A wire network of seven cells at flux 2/5 per square

· 1 · ·
2 3 4 ·
5 4 4 6
7 · · ·

Equal digits mark the unit squares of one cell, and thin wires follow the cells' outlines. With f = 2/5 flux quanta per square, bound the lowest eigenvalue λ of (−i d/ds − a)², where a is the vector potential along a wire and junctions are Kirchhoff. In a superconductor, λ sets the Little–Parks shift of Tc.

Bounds are rounded outwards (lower ones down, upper ones up). Percentages come from the printed bounds.

From the picture's lower left corner, the junctions are at A(1, 3), B(2, 3), C(0, 2), D(1, 2), E(3, 2), F(0, 1), G(1, 1), H(3, 1). A ring of length P whose flux is δ from an integer costs at least (2πδ/P)². Share out each wire's kinetic energy among rings:

cells enclosed | wires | P | flux | level | share | share×level ≥
1 | AB AB′ | 4 | 2/5 | π²/25 | 1/4 | 0.0986
2 | AC AD CD | 4 | 2/5 | π²/25 | 1/4 | 0.0986
3 | AB AD BD | 4 | 2/5 | π²/25 | 1/4 | 0.0986
5 | CD CF DG FG | 4 | 2/5 | π²/25 | 1/4 | 0.0986
6 | EH EH′ | 4 | 2/5 | π²/25 | 1/4 | 0.0986
7 | FG FG′ | 4 | 2/5 | π²/25 | 1/4 | 0.0986
3, 4 | AB AD BE DG EH GH | 8 | 8/5 | π²/100 | 1/2 | 0.0493
4, 5 | BD BE CD CF EH FG GH | 10 | 8/5 | 4π²/625 | 1/4 | 0.0157
4, 6 | BD BE DG EH′ GH | 10 | 8/5 | 4π²/625 | 1/4 | 0.0157

No wire's shares may exceed 1 in all, and each wire collects share×level from every ring through it. The phase θ is for later.

wire | cells beside it | ℓ | θ = 2πf∫x dy | share used | cost per probability
AB | 1, 3 | 1 | 0 | 1 | 0.0986 + 0.0986 + 0.0493 = 0.2465
AB′ | 1 | 3 | −4π/5 | 1/4 | 0.0986
AC | 2 | 2 | 0 | 1/4 | 0.0986
AD | 2, 3 | 1 | −4π/5 | 1 | 0.0986 + 0.0986 + 0.0493 = 0.2465
BD | 3, 4 | 2 | −8π/5 | 3/4 | 0.0986 + 0.0157 + 0.0157 = 0.1300
BE | 4 | 2 | −12π/5 | 1 | 0.0493 + 0.0157 + 0.0157 = 0.0807
CD | 2, 5 | 1 | 0 | 3/4 | 0.0986 + 0.0986 + 0.0157 = 0.2129
CF | 5 | 1 | 0 | 1/2 | 0.0986 + 0.0157 = 0.1143
DG | 4, 5 | 1 | −4π/5 | 1 | 0.0986 + 0.0493 + 0.0157 = 0.1636
EH | 4, 6 | 1 | −12π/5 | 1 | 0.0986 + 0.0493 + 0.0157 = 0.1636
EH′ | 6 | 3 | −16π/5 | 1/2 | 0.0986 + 0.0157 = 0.1143
FG | 5, 7 | 1 | 0 | 3/4 | 0.0986 + 0.0986 + 0.0157 = 0.2129
FG′ | 7 | 3 | 4π/5 | 1/4 | 0.0986
GH | 4 | 2 | 0 | 1 | 0.0493 + 0.0157 + 0.0157 = 0.0807

The cheapest wire bounds the whole, so λ ≥ 0.0807, set by BE and GH. From above, London's trial state has constant modulus. If its phase winds (0, 0, 1, 1, 1, 0, 0) times around the cells, its loop currents 2πj obey Kirchhoff's equations, with lengths as resistances and winding − flux as the source:

4j₁ − j₃ = −2/5
4j₂ − j₃ − j₅ = −2/5
−j₁ − j₂ + 4j₃ − 2j₄ = 1 − 2/5
−2j₃ + 8j₄ − j₅ − j₆ = 1 − 6/5
−j₂ − j₄ + 4j₅ − j₇ = 1 − 2/5
−j₄ + 4j₆ = −2/5
−j₅ + 4j₇ = −2/5

Thus j ≈ (−0.06758, −0.03590, 0.12969, 0.01111, 0.12672, −0.09722, −0.06832), and Σj×(right side) ≈ 0.25923. Times 4π², over the total length 24, this gives λ ≤ 0.4265. The windings (0, 0, 1, 1, 0, 0, 1) give the next-lowest value, 0.4778.

Solving on each wire gives an exact count. The levels below k² number Σ⌊kℓ/π⌋ plus the negative pivots of the Hermitian matrix with diagonal Σ cot kℓ and off-diagonals −Σexp(iθ)/sin kℓ.

Here every kℓ is below π, so only the pivots count.

k | pivots, A to H | count
0.5765 | 3.36, 1.85, 3.08, 3.27, 1.13, 1.56, 2.01, 0.0016 | 0
0.5766 | 3.36, 1.85, 3.08, 3.27, 1.12, 1.56, 2.01, −0.00039 | 1

The count gives 0.33235 ≤ λ ≤ 0.33247. The rings reach 24% of that upper bound, and London's exceeds it by 28%.

The three methods at this and other fields:

flux f | rings' bound, best shares | λ | London's bound | windings
1/12 | 0.0408 | 0.0648 to 0.0649 | 0.0667 | (0, 0, 0, 0, 0, 0, 0)
1/6 | 0.0609 | 0.111 to 0.112 | 0.123 | (0, 0, 0, 1, 0, 0, 0)
1/4 | 0.0869 | 0.181 to 0.182 | 0.252 | (0, 0, 0, 1, 0, 0, 0)
1/3 | 0.0597 | 0.264 to 0.265 | 0.403 | (0, 0, 1, 1, 0, 0, 0)
2/5 | 0.0857 | 0.33235 to 0.33247 | 0.427 | (0, 0, 1, 1, 1, 0, 0)
5/12 | 0.0888 | 0.347 to 0.348 | 0.428 | (0, 0, 1, 1, 1, 0, 0)
1/2 | 0.137 | 0.407 to 0.408 | 0.480 | (0, 0, 1, 1, 1, 1, 0)